Gap of an XYZ ferromagnet at its factorizing field on the pyrochlore lattice

Spins ½ sit on the pyrochlore lattice (each site has 6 neighbours). H sums a term h over the bonds: P + Q, where P projects on 3|↑↑⟩ − 5|↓↓⟩ and Q on the singlet. Bound the least nonzero level Δ in the limit of large tori.

All bounds are rounded outwards (lower ones down, upper ones up). The percentage width comes from the printed bounds.

In Pauli matrices, h = 1/2 − (8/17)XX′ − (1/34)YY′ − (2/17)(Z + Z′). The two uniform products of |↑⟩ ± (√15/5)|↓⟩ have zero energy, and overlap by 1/4 per site. This H also governs the second moments of a random circuit of Haar gates on sites of dimension 4.

Upper bounds. Call one ground state's spin 0 and the orthogonal spin 1. Then h gives 01 the energy 16/17 and 11 the energy 2/17, with amplitude −1/17 for 01 ↔ 10 and −√15/17 for 01 ↔ 11. Waves of a few flips become orthogonal to both ground states on large tori. One flip spread evenly over all sites costs 6 × 15/17 = 90/17. The normalized uniform waves of one flip and two on bonds have the matrix [[90/17,−6√5/17], [−6√5/17,158/17]], whose lowest level gives Δ ≤ 5.15. Bloch waves of all configurations within 1, 2 moves of one flip (16, 96 per cell, 0.06 s) give 5.15, 5.14, and 95.9% of the best one's weight is on single flips. Allowing up to 4 moves gains nothing in the first 3 digits.

Lower bounds come from H² ≥ γH. In H², products of disjoint bonds are ≥ 0, and adjacent ones obey {h,h′} ≥ −c(h + h′), with c set by the worse parity sector of three spins:
on ↑↑↑, ↓↓↑, ↓↑↓, ↑↓↓: h + h′ = [[18,−15,0,−15], [−15,42,−17,0], [0,−17,34,−17], [−15,0,−17,42]]/34, {h,h′} = [[81,−195,255,−195], [−195,425,−357,257], [255,−357,289,−357], [−195,257,−357,425]]/578, c = 4/17
Also h² = h. So each bond is left with γ = 1 − 10 × 4/17 ≈ −1.4, which proves nothing.

Knabe's argument squares the star of bonds at each site, which counts each adjacent pair once and each h² twice. The star of 6 has gap ≥ 0.915. Then each bond is left with γ = 0.915 + 0.915 − 1, and Δ ≥ 0.83.
The triangles of bonds have gap 26/17. Square each instead, correct the count of h², and pay c for the adjacent pairs left over. Then each bond is left with γ = 2 × 26/17 − 1 − 6 × 4/17, and Δ ≥ 11/17.

A semidefinite program instead splits H² − γH, sharing out its nearby products and each P and Q among clusters so that every cluster's operator is ≥ 0:
clusters added | shapes so far | unknown weights | Δ ≥ | seconds
three connected sites | 2 | 4 | 0.861 | 0.02
a site with its neighbours and all their mutual bonds | 3 | 15 | 2.07 | 0.2
loops of 3 and 6 sites | 4 | 20 | 2.50 | 0.2
all connected sets of 4 | 8 | 46 | 2.50 | 0.2
all connected sets of 5 | 18 | 164 | 3.39 | 0.6
two loops with a common bond, up to 7 sites | 19 | 190 | 4.58 | 1
Without the products of disjoint bonds, the last row would give 1.96.

So 4.58 ≤ Δ ≤ 5.14, a width of 11% of the upper bound.